Stability against breakup of charges (−1, −1, +3, −1, −1) of masses (10, 10, 1, 1, 1) in a plane

Five point charges move in a continuous plane, with H = Σ pᵢ²/2mᵢ + Σᵢ<ⱼ qᵢqⱼ/rᵢⱼ and ħ = 1. Particles 1 to 5 have charges −1, −1, +3, −1, −1 and masses 10, 10, 1, 1, 1. E is the bottom of the spectrum, at zero total momentum, with identical particles symmetric in space. Labels such as 13 name groups of particles. Is there a bound state, and by how much?

All bounds are rounded outwards (lower ones down, upper ones up). Percentages come from the printed numbers and, except the first trial function's, are rounded down.

By the HVZ theorem the continuum starts at the lowest breakup into two fragments. A trial energy proves binding only against lower bounds on those. A fragment with no attraction counts as 0, and a pair with attraction −g/r and ν = 1/mᵢ + 1/mⱼ has −2g²/ν. Triples are bounded below by a verified local energy (Barta) or by their pairs, and quadruples by a splitting into triples. Upper bounds come from Gaussians or from their own breakups. Rounded outwards:
13, 23: g = 3, ν = 1.1, energy [−16.364, −16.363]
34, 35: g = 3, ν = 2, energy −9
123: [−31.805, −31.672], at least 93% below its pair 13
134, 135, 234, 235: [−22.599, −22.520], at least 37% below its pair 13
345: [−15.179, −15.137], at least 68% below its pair 34
1234, 1235: [−35.484, −33.875]
1345, 2345: [−26.628, −25.602]

The breakups, up to symmetry, are:
fragments | their charges | energy
1234 + 5 | 0, −1 | [−35.484, −33.875]
123 + 45 | +1, −2 | [−31.805, −31.672]
1345 + 2 | 0, −1 | [−26.628, −25.602]
134 + 25 | +1, −2 | [−22.599, −22.520]
145 + 23 | −3, +2 | [−16.364, −16.363]
345 + 12 | +1, −2 | [−15.179, −15.137]
124 + 35 | −3, +2 | −9
1245 + 3 | −4, +3 | 0
The lowest is 1234 + 5.

A first trial function is exp(−Σ aᵢⱼrᵢⱼ²), with a₁₃ = a₂₃ = 9.0, a₃₄ = a₃₅ = 0.20 and the rest zero. Its kinetic energy is Σaν ≈ (2 × 9.0 × 1.1 + 2 × 0.20 × 2) ≈ 20.6. Each ⟨1/r⟩ is √(2π/Ω), where Ω is the pair's resistance in a network of conductances aᵢⱼ: Ω₁₂ = 0.2222, Ω₁₃ = Ω₂₃ = 0.1111, Ω₁₄ = Ω₁₅ = Ω₂₄ = Ω₂₅ = 5.111, Ω₃₄ = Ω₃₅ = 5.000, Ω₄₅ = 10.00. The potential energy is 5.318 − 6 × 7.520 + 4 × 1.109 − 6 × 1.121 + 0.7927 ≈ −41.3. The total, about −20.7, is 42% short of −35.484.

Sums of such Gaussians, symmetrized and with every aᵢⱼ locally optimized as a random search adds terms, under a growing cap on their widths, give in ball arithmetic the upper bounds U. Margins are relative, and rounded down.
Gaussians | U | margin below −35.484 | below −33.875 (no proof) | seconds
1 | −27.8 | −21.7% | −18.0% | 0.02
4 | −33.0 | −7.01% | −2.59% | 0.1
12 | −33.9 | −4.47% | 0.0738% | 0.6
35 | −34.170 | −3.71% | 0.870% | 1.7
100 | −34.214 | −3.58% | 1.00% | 7.0
300 | −34.220 | −3.57% | 1.01% | 41

The best U is 0.35 below the fragments' own upper bound, but two upper bounds prove nothing. Binding stays unproved until 1234 + 5 can be shown to lie above −34.220. A separate splitting of H into triples gives E ≥ −38.03, so the binding energy is at most 4.16.

In the last trial state (⟨1/r⟩ is rounded so as to raise the energy, and ⟨r⟩ is uncertified):
pairs | qᵢqⱼ | ⟨1/r⟩ | ⟨r⟩ | ⟨r⟩ of the pair alone
12 | +1 | 8.6239 | 0.171 | –
13, 23 | −3 | 11.824 | 0.161 | 0.183
14, 15, 24, 25 | +1 | 2.6099 | 0.790 | –
34, 35 | −3 | 2.9813 | 0.786 | 0.333
45 | +1 | 1.3272 | 1.24 | –